Handy–Bessis bounds for a planar rotor in the potential −5 cos φ + 5 cos 3φ + sin 3φ

A planar rotor has H = n² + V in units of its rotational constant, with V = −5 cos φ + 5 cos 3φ + sin 3φ and n = −i d/dφ on functions of period 2π. V has a local minimum of −8.06 at φ ≈ −0.895; a local minimum of −7.52 at φ ≈ 1.02; a local minimum of −0.111 at φ ≈ −3.07; a local maximum of 0.111 at φ ≈ 0.0738; a local maximum of 7.52 at φ ≈ −2.12; a local maximum of 8.06 at φ ≈ 2.25. Bound the lowest level, E₀.

Bounds, including derived ones, are rounded outwards (lower ones down, upper ones up). Widths come from the printed numbers.

The lowest state has no node, so cₜ = ∫ψ cos tφ dφ and sₜ = ∫ψ sin tφ dφ are the moments of a positive measure. For a test function h, (H − E)h = R with
  R = −h″ + (−5 cos φ + 5 cos 3φ + sin 3φ − E)h.
At E = E₀, ∫Rψ dφ = 0. Taking h = cos tφ and sin tφ gives
  2.5cₜ₊₃ − 2.5cₜ₊₁ + [t² − E]cₜ − 2.5cₜ₋₁ + 2.5cₜ₋₃ + 0.5sₜ₊₃ − 0.5sₜ₋₃ = 0
  −0.5cₜ₊₃ + 0.5cₜ₋₃ + 2.5sₜ₊₃ − 2.5sₜ₊₁ + [t² − E]sₜ − 2.5sₜ₋₁ + 2.5sₜ₋₃ = 0
With c₀ = 1, in terms of E, c₁, s₁, c₂, s₂ and c₃,
  s₃ = E + 5c₁ − 5c₃
  s₄ = (5 − 2c₁ + 2Ec₁ − 10s₁ + 10Es₁ − 5c₂ + 49s₂)/26
  c₄ = (25 − 10c₁ + 10Ec₁ + 2s₁ − 2Es₁ + c₂ − 15s₂)/26
  s₅ = (25E + 120c₁ + 49s₁ − 8c₂ + 2Ec₂ − 40s₂ + 10Es₂ − 120c₃)/26
  c₅ = (−5E − 24c₁ − 15s₁ − 40c₂ + 10Ec₂ + 8s₂ − 2Es₂ + 50c₃)/26

Their Toeplitz matrix must be positive. Where that fails, some h has R > 0, which the integral above forbids at E₀. At E = −5.6,
  h = 2.5 − cos φ + cos 2φ − cos 3φ
  h″ = cos φ − 4 cos 2φ + 9 cos 3φ
  R = 14 − 19.1 cos φ + 0.5 sin φ + 12.1 cos 2φ − 0.5 sin 2φ − 4.6 cos 3φ + 2.5 sin 3φ − 0.5 sin 4φ + 2.5 cos 5φ + 0.5 sin 5φ − 2.5 cos 6φ − 0.5 sin 6φ
R is positive, with minimum 0.16 at φ ≈ −0.827. As h > 0 too, the local energy E + R/h exceeds E, and E₀ > −5.6 (Barta).
The table has the best bounds found as more moments are used, each with an exactly checked h. Diagonalization guides the search for E. The interval's width is relative to the first excitation energy, E₁ − E₀ ≈ 0.874.

moments up to | matrix size | E₀ | width | seconds
harmonic 4 | 5 | [−7.60, 6.15] | 16 | 0.04
harmonic 6 | 7 | [−5.11, 0.28] | 6.2 | 0.05
harmonic 8 | 9 | [−4.60, −3.43] | 1.3 | 0.06
harmonic 10 | 11 | [−4.09, −3.97] | 0.14 | 0.1
harmonic 12 | 13 | [−4.041, −4.024] | 0.019 | 0.1
harmonic 14 | 15 | [−4.0339, −4.0320] | 0.0022 | 0.2
harmonic 16 | 17 | [−4.032981, −4.032918] | 7.2×10⁻⁵ | 0.2
harmonic 20 | 21 | [−4.03294948, −4.03294916] | 3.7×10⁻⁷ | 0.4

E₀ is concave in the coefficient of sin 3φ in V, with slope ⟨sin 3φ⟩. The same method gives E₀ ≥ −4.01461818 at 0.9 and E₀ ≥ −4.05286718 at 1.1. The chords to E₀ ≤ −4.03294916 at 1 put ⟨sin 3φ⟩ in [−0.200, −0.183], and diagonalization gives −0.191.

Let E* be the lowest level for V = −2.5 cos φ + 5 cos 3φ + sin 3φ. With test functions h,
  R = −h″ + (−2.5 cos φ + 5 cos 3φ + sin 3φ − E)h
  2.5cₜ₊₃ − 1.25cₜ₊₁ + [t² − E]cₜ − 1.25cₜ₋₁ + 2.5cₜ₋₃ + 0.5sₜ₊₃ − 0.5sₜ₋₃ = 0
  −0.5cₜ₊₃ + 0.5cₜ₋₃ + 2.5sₜ₊₃ − 1.25sₜ₊₁ + [t² − E]sₜ − 1.25sₜ₋₁ + 2.5sₜ₋₃ = 0
  s₃ = E + 2.5c₁ − 5c₃
  s₄ = (5 − 4c₁ + 4Ec₁ − 20s₁ + 20Es₁ − 15c₂ + 73s₂)/52
  c₄ = (25 − 20c₁ + 20Ec₁ + 4s₁ − 4Es₁ − 23c₂ − 25s₂)/52
At E = −4,
  h = 2.5 + 0.5 sin φ − cos 3φ
  h″ = −0.5 sin φ + 9 cos 3φ
  R = 7.5 − 6.25 cos φ + 2.5 sin φ + 1.5 cos 2φ − 1.875 sin 2φ − 0.5 cos 3φ + 2.5 sin 3φ + cos 4φ + 1.25 sin 4φ − 2.5 cos 6φ − 0.5 sin 6φ
R is positive, with minimum 0.13 at φ ≈ −0.854. Also h > 0, so E* > −4.
Moments up to harmonic 20 put E* in [−2.49758161, −2.49758114], and E* − E₀ in [1.53536755, 1.53536834].